Rydberg blockade on a 14-site fragment of the simple cubic lattice, at detuning Δ = 2

Among 14 atoms, the blockaded pairs are 1–3, 1–7, 2–3, 2–9, 3–4, 3–5, 3–10, 4–11, 5–13, 6–7, 6–9, 7–8, 7–10, 8–11, 9–10, 9–12, 10–11, 10–13, 11–14, 12–13, 13–14. No such pair may be doubly excited. In units of half the Rabi frequency, H = −Σ σˣᵢ − Δk on the allowed configurations, where k counts excited atoms and Δ = 2. Bound the lowest energy E₀.

Bounds, including those on Hψ/ψ, ⟨k⟩ and the cliques' levels, are rounded outwards (lower ones down, upper ones up). Widths come from the printed bounds.

Keeping the blockade only inside the cliques {1,7}, {2,3}, {4}, {5}, {6}, {8}, {9,12}, {10,11}, {13,14} enlarges the space, which can only lower the energy. Each clique is then a superatom whose drive grows as √size, with lowest level −(2 + √(4 + 4×2))/2 > −2.733 and −(2 + √(4 + 4×1))/2 > −2.415, so E₀ ≥ −5×2.733 − 4×2.415 = −23.325.

Off-diagonal elements are ≤ 0, so E₀ ≥ min Hψ/ψ for any ψ > 0 (Barta). The N(k) configurations with k excitations leave at most F(k) atoms free to be excited. Take ψ = 1.67ᵏ. Then Hψ/ψ (last column) is lowest for an excited set that leaves the most free:
k | N | such a set | its free atoms | F | −k/1.67 − 2k − 1.67F ≥
0 | 1 | {} | {1…14} | 14 | −23.38
1 | 14 | {1} | {2,4,5,6,8…14} | 11 | −20.97
2 | 70 | {1,2} | {4,5,6,8,10…14} | 9 | −20.23
3 | 164 | {1,2,6} | {4,5,8,10…14} | 8 | −21.16
4 | 201 | {1,2,4,6} | {5,8,10,12,13,14} | 6 | −20.42
5 | 152 | {1,2,4,6,8} | {5,10,12,13,14} | 5 | −21.35
6 | 88 | {1,2,4,5,6,8} | {10,12,14} | 3 | −20.61
7 | 36 | {1,2,4,5,6,8,10} | {12,14} | 2 | −21.54
8 | 9 | {1,2,4,5,6,8,10,12} | {14} | 1 | −22.47
9 | 1 | {1,2,4,5,6,8,10,12,14} | {} | 0 | −23.39
So this ψ gives E₀ ≥ −23.39. From above, ψ = 2.6ᵏ weights the rows by N×6.76ᵏ, mostly k = 5 (2.1%), k = 6 (8.2%), k = 7 (22.6%), k = 8 (38.1%) and k = 9 (28.6%). The unrounded weights give ⟨k⟩ ≥ 7.816, so E₀ ≤ −(2 + 2/2.6)⟨k⟩ ≤ −21.64.

Now let ψ be any function of k. Barta gives E₀ ≥ −21.82 if every ratio r(k) = ψ(k+1)/ψ(k) has F(k)r(k) ≤ 21.82 − 2k − k/r(k−1). Rounding each down:
  r(0) = 21.82/14 → 1.558
  r(1) = (21.82 − 2 − 1/1.558)/11 → 1.743
  r(2) = (21.82 − 4 − 2/1.743)/9 → 1.852
  r(3) = (21.82 − 6 − 3/1.852)/8 → 1.775
  r(4) = (21.82 − 8 − 4/1.775)/6 → 1.927
  r(5) = (21.82 − 10 − 5/1.927)/5 → 1.845
  r(6) = (21.82 − 12 − 6/1.845)/3 → 2.189
  r(7) = (21.82 − 14 − 7/2.189)/2 → 2.311
  r(8) = (21.82 − 16 − 8/2.311)/1 → 2.358
and finally 21.82 − 18 − 9/2.358 ≈ 0.0032 ≥ 0. This is a tridiagonal eigenproblem with squared off-diagonals (k+1)F(k) = 14, 22, 27, 32, 30, 30, 21, 16, 9. Rayleigh's upper bound replaces F(k) by its mean (k+1)N(k+1)/N(k), giving 14, 2²×70/14 ≈ 20.0, 3²×164/70 ≈ 21.1, 4²×201/164 ≈ 19.6, 5²×152/201 ≈ 18.9, 6²×88/152 ≈ 20.8, 7²×36/88 ≈ 20.0, 8²×9/36 ≈ 16.0, 9²×1/9 ≈ 9.00.

Or each excited atom brings its own factor:
atoms | neighbours | factor | true occupation ≈
1, 2, 4, 5 | 1: {3,7} | 2.22 | 0.85
6, 8, 12, 14 | 6: {7,9} | 2.22 | 0.85
7, 9, 11, 13 | 7: {1,6,8,10} | 0.41 | <0.0001
3 | 3: {1,2,4,5,10} | 0.41 | <0.0001
10 | 10: {3,7,9,11,13} | 2.22 | 0.85
Of the 736 configurations, none is worse than the first of these three:
  {3,7,9,11,13} excited, none free: −10 − 5/0.41 ≥ −22.196
  {1,2,4,5,6,8,10,12,14} excited, none free: −18 − 9/2.22 ≥ −22.055
  none excited, all free: −9×2.22 − 5×0.41 ≥ −22.030
So E₀ ≥ −22.196, against −23.39 with one factor.

Barta's and Rayleigh's bounds, each optimized separately, with parameters counted after symmetry and widths relative to the 3.72817 that driving provably gains below −18:
  ψ(k), from the two tridiagonal eigenvalues (9 parameters): [−21.8190, −21.6539], 4.4%
  a factor per excited atom (5 parameters): [−22.0541, −21.7281], 8.7%
  × a function of k (13 parameters): [−21.7426, −21.7281], 0.39%
  × a factor per free atom (18 parameters, 0.1 s): [−21.72889, −21.72817], 0.019%
  × second-neighbour pair factors (25 parameters, 0.2 s): [−21.72876, −21.72817], 0.016%
  eigenvector (all 736 configurations): [−21.72818, −21.72817]

Eigenvectors also give E₀ ≥ −19.8345 at Δ = 1.75 and −23.672 at 2.25. By concavity in Δ, the ground state's ⟨k⟩ lies between 4(21.72817 − 19.8345) = 7.57468 and 4(23.672 − 21.72817) = 7.77532.